Moment hierarchy for a compass-type model on a six-coordinated hexagonal net, K = (1, 1)

Spins 1/2 with Pauli matrices σ = (X, Y, Z) sit on an infinite six-coordinated hexagonal net. Its 3D cell has six sites (A1 to A6), and A2(1,0,0) is A2 shifted by (1,0,0) cells. Each cell's 18 bonds form two symmetry classes:
class 1, K₁ = 1: x-bonds A1–A2, A1–A2(1,0,0), A3–A6, A3–A6(1,1,0), A4–A5, A4–A5(0,1,0); y-bonds A1–A3, A1–A3(0,−1,0), A2–A5(−1,0,1), A2–A5(0,1,1), A4–A6, A4–A6(1,0,0) (making a connected net)
class 2, K₂ = 1: z-bonds A1–A5, A1–A6(1,0,1), A2–A3(0,0,1), A2–A4, A3–A4(0,0,1), A5–A6(1,0,−1) (making chains)
H = Σ K σᵞᵢσᵞⱼ counts each bond once. Here γ is the bond's own axis. Bound the ground-state energy per site, e.

Bounds and proved ranges are rounded outwards (lower ends down, upper ends up), and a tiny safety margin can shift even round values. Gaps and percentages come from the printed numbers.

Let k₁, k₂ be the means of ⟨σᵞσᵞ⟩ over each class. Then e = 2k₁ + k₂. A symmetry that permutes the bonds' axes permutes X, Y and Z with them, by a rotation that includes time reversal if the permutation is odd. Squares give a first bound. Products are symmetrized, so that anticommuting strings cancel, and a string outside H is bounded by ±1.
Call A1 site 0 and A2, A2(1,0,0), A3, A3(0,−1,0), A5, A6(1,0,1) sites 1 to 6, with T₁ = X₀X₁+X₀X₂+Y₀Y₃+Y₀Y₄ and T₂ = Z₀Z₅+Z₀Z₆. For V = 3.5 + T₁ + T₂,
  0 ≤ V² = 12.25 + 7T₁ + 7T₂ + T₁² + 2T₁T₂ + T₂².
On average T₁ = 4k₁, T₂ = 2k₂, T₁² ≤ 8, T₁T₂ = 0 and T₂² ≤ 4, so 28k₁ + 14k₂ ≥ −24.25.
Multiplying by 1/14 gives e ≥ −1.7322.

Any state bounds e from above. These repeat a unit along the given cell vectors, perhaps with commuting or disjoint gates on top, so that interval arithmetic can evaluate them on the infinite lattice.
optimized unit | repeated by | e ≤
six unentangled spins | (1,0,0) (0,1,0) (0,0,1) | −1 + 10⁻⁶
six spins with 18 commuting gates exp(−iθSᶻSᶻ), one a bond, in local axes | (1,0,0) (0,1,0) (0,0,1) | −1.2286
one 16-site and one 8-site cluster | (1,2,0) (1,0,0) (0,0,2) | −1.1248
one 16-site and one 8-site cluster joined by five 4-site and one 3-site gate | (1,2,0) (1,0,0) (0,0,2) | −1.2176

The matrix ⟨P†Q⟩ over any list of operators is positive semidefinite in every state. A ground state averaged over symmetries keeps its energy, so entries can be equated under translations and 12 point operations, and many vanish or coincide by spin symmetries and time reversal. Optimizing over the remaining entries, or moments, is a semidefinite program, whose dual certificate is verified in interval arithmetic. The list is centred on A1, with 1 included, and reach is the sum of an operator's sites' distances from the centre, in bonds. For example, with A1, A2, A3, A5 as sites 0 to 3, the matrix's real part includes
P \ Q | X₀ | X₁ | iY₀Z₃ | iZ₀Y₂
X₀ | 1 | k₁ | −k₂ | k₁
X₁ | k₁ | 1 | 0 | 0
iY₀Z₃ | −k₂ | 0 | 1 | 0
iZ₀Y₂ | k₁ | 0 | 0 | 1

rung | operators added (how many) | moments | e ≥ | relative gap to −1.2286 | uncertified k₁, k₂ | seconds
1 | X, Y, Z to reach 1 (21); H's own bond strings to reach 1 (6) | 7 | −1.7321 | 41% | −0.58, −0.58 | <0.1
2 | X, Y, Z to reach 2 (99); H's own bond strings to reach 4 (47) | 270 | −1.7321 | 41% | −0.58, −0.58 | <0.1
3 | other Pauli strings on bonds to reach 1 (48) | 270 | −1.5001 | 22% | −0.50, −0.50 | <0.1
4 | products of spins two steps apart to reach 2 (369) | 1140 | −1.5001 | 22% | −0.50, −0.50 | 0.5
5 | three-spin products to reach 2 (405) | 1140 | −1.4821 | 21% | −0.49, −0.50 | 0.5
6 | H's own bond strings to reach 6 (195); other Pauli strings on bonds to reach 4 (376); three-spin products to reach 3 (1215) | 4471 | −1.4170 | 15% | −0.47, −0.48 | 22
Three-spin products live on connected triples.

Starting from rung 5's −1.4821, each group of operators is either dropped or extended by one shell, and the extensions' gains were used to choose rung 6:
operators | e ≥ if dropped | next reach (how many) | moments | e ≥ if extended
X, Y, Z | −1.4821 | 3 (303) | 2671 | −1.4314
H's own bond strings | −1.4943 | 5 (151) | 2591 | −1.4450
other Pauli strings on bonds | −1.4821 | 3 (288) | 2311 | −1.4318
products of spins two steps apart | −1.4909 | 3 (567) | 1832 | −1.4821
three-spin products | −1.5001 | 3 (1215) | 2311 | −1.4240
Dropping three-spin products costs most, 0.018 or 7.1% of that rung's gap. Of the extensions that were run, that of three-spin products gains most, 0.0581 or 23% of that rung's gap. Adding other Pauli strings on bonds gained 0.232 at first, but none of that is lost by dropping them now.

Rung 6 raises the −1.7322 worked out above to −1.4170, with a separate certificate that isn't printed. So −1.4170 ≤ e ≤ −1.2286, which is 0.2286 to 0.4170 below the unentangled state's −1. Minimizing and maximizing a mean under rung 5 and e ≤ −1.2286 bounds it too.
symmetry-averaged mean | rung 6, uncertified | best trial state | proved range
k₁ | −0.469 | −0.510 | −0.625 to −0.142
k₂ | −0.478 | −0.209 | −0.944 to 0.020

At other values of K₂, rung 5 and a state with commuting gates, its repeating unit and angles chosen afresh for each row, give these bounds, beside the rung's uncertified means:
K₂ | e ≥ | e ≤ | relative gap | k₁ | k₂
0.25 | −1.2625 | −1.1279 | 12% | −0.62 | −0.11
0.5 | −1.3039 | −1.1485 | 14% | −0.60 | −0.22
0.75 | −1.3758 | −1.1822 | 16% | −0.56 | −0.35
1.25 | −1.6240 | −1.4386 | 13% | −0.42 | −0.63
1.5 | −1.7964 | −1.6599 | 8.2% | −0.34 | −0.74
2 | −2.2007 | −2.1221 | 3.7% | −0.24 | −0.86